Free energy of the spin-½ XY antiferromagnet on the hyperkagome lattice at T = 3

The infinite hyperkagome lattice has sites A to F in each cell (x,y,z). The bonds are A–B(1,0,0), A–C, A–D, A–F(0,0,−1), B–C, B–E, B–F(−1,0,−1), C–D, C–E, D–E(0,−1,0), D–F, E–F(0,1,0) and their translates, where a bare letter means cell 0. Each site has Pauli matrices X, Y, Z, and H is the sum of XᵢXⱼ + YᵢYⱼ over bonds. Bound f = −T ln tr e^(−H/T) per site.

Bounds are rounded outwards (lower ones down, upper ones up). Gaps and their scale Δ come from the printed numbers, and Δ is rounded up.

Cover the lattice with copies of a tile of N sites. The product of their Gibbs states gives Nf ≤ −T ln tr e^(−H_tile/T) + ⟨cut bonds⟩ (Gibbs–Bogoliubov). For a lower bound, put bonds related by H's symmetries in one class, and divide each coupling in the tile by the share of its class that the tiles keep. H is then the mean of that tiling's symmetric images, and as f is concave in H, Nf is at least the scaled tile's free energy.

The tile 1 = A, 2 = B, 3 = C, 4 = D, 5 = E, 6 = F has the trace e^(2) + 2e^(1.75) + e^(1.74) + 2e^(1.65) + e^(1.61) + … ≈ 117.4, and the cut bonds average zero, so f ≤ −2.3827. Scaling 1–3, 2–3, 1–4, 3–4, 2–5, 3–5, 4–6 by 12/7 makes the trace e^(24/7) + 2e^(2.99) + e^(2.97) + 2e^(2.84) + e^(2.76) + … ≈ 280.95, so f ≥ −2.8191.

These are the bounds from the most compact tiles found, with times that leave out that search.
N | bonds kept | f ≥ | f ≤ | time
6 | 7 of 12 | −2.8191 | −2.3827 | 0.02 s
12 | 16 of 24 | −2.7363 | −2.4171 | 3 s

Now order the sites by z, then y, then x, then letter. Give each a shield, a few earlier sites, and let h be its bonds to earlier sites. By strong subadditivity, f is at least the mean over sites of ⟨h⟩ − T[S(site and shield) − S(shield)]. Each term alone is at least −T ln λmax(R), where R is e^(−h/T) traced over the site.
A has the earlier neighbour F(0,0,−1), and R = 2.231. Its shield then grows by E(0,−1,0), A(−1,0,0), F(−1,0,−1), E(1,−1,0).
B has the earlier neighbours A(−1,0,0), F(−1,0,−1), and R has eigenvalues 2.000, 2.478 (×2), 2.957. Its shield then grows by A, E(0,−1,0), F(0,1,−1).
C has the earlier neighbours B, A, and R has eigenvalues 2.000, 2.478 (×2), 2.957. Its shield then grows by E(0,−1,0), F(0,1,−1), F(−1,1,−1).
D has the earlier neighbours C, A, E(0,−1,0), and R has eigenvalues 2.231 (×4), 2.744 (×2), 3.773 (×2). Its shield then grows by F(−1,0,0), F(−1,−1,0).
E has the earlier neighbours C, B, and R has eigenvalues 2.000, 2.478 (×2), 2.957. Its shield then grows by F(0,1,−1), F(−1,1,−1), E(−1,0,0).
F has the earlier neighbours D, E(0,−1,0), and R has eigenvalues 2.000, 2.478 (×2), 2.957. Its shield then grows by F(−1,0,0), F(−1,−1,0), E(1,−1,0).
So −(1/2) ln(2.231 × 2.957 × 2.957 × 3.773 × 2.957 × 2.957) gives f ≥ −3.24. The Markov entropy decomposition instead minimizes that mean over density matrices that agree wherever their images under H's symmetries overlap, with shields grown to k sites. Its gap to the best tiling's f ≤ −2.4171 is given relative to Δ = 0.508, the most that the best lower bound lets f lie below −T ln 2.
k | unknown averages | f ≥ | gap/Δ | time
1 | 17 | −2.6144 | 39% | 0.4 s
2 | 19 | −2.6143 | 39% | 0.3 s
3 | 88 | −2.5883 | 34% | 0.7 s
4 | 340 | −2.5869 | 33% | 2 s
5 | 1498 | −2.5868 | 33% | 12 s

These are some uncertified averages in the density matrices that attain those bounds, with a dash where none of them holds the sites.
average | k = 1 | k = 2 | k = 5
⟨XX⟩ on A, B(1,0,0) | −0.222 | −0.222 | −0.217
⟨XX⟩ on A, E(0,−1,0) | 0.029 | 0.010 | 0.046
⟨XX⟩ on F(0,0,−1), E(0,−1,0) | – | −0.035 | −0.010
⟨XX⟩ on B, A | 0.428 | 0.444 | 0.045

With translations as the only lattice symmetry, k = 3 gives −2.5916. For comparison, the high-temperature series −T ln 2 − 2T⁻¹ + (4/3)T⁻² + (7/3)T⁻³ is no bound. It is set beside the bounds on f here.
T | k = 3 ≥ | tiles ≤ | series
12 | −8.475 | −8.422 | −8.474
6 | −4.453 | −4.354 | −4.444
3 | −2.589 | −2.417 | −2.512
3/2 | −1.810 | −1.550 | −1.089
3/4 | −1.519 | −1.188 | 4.715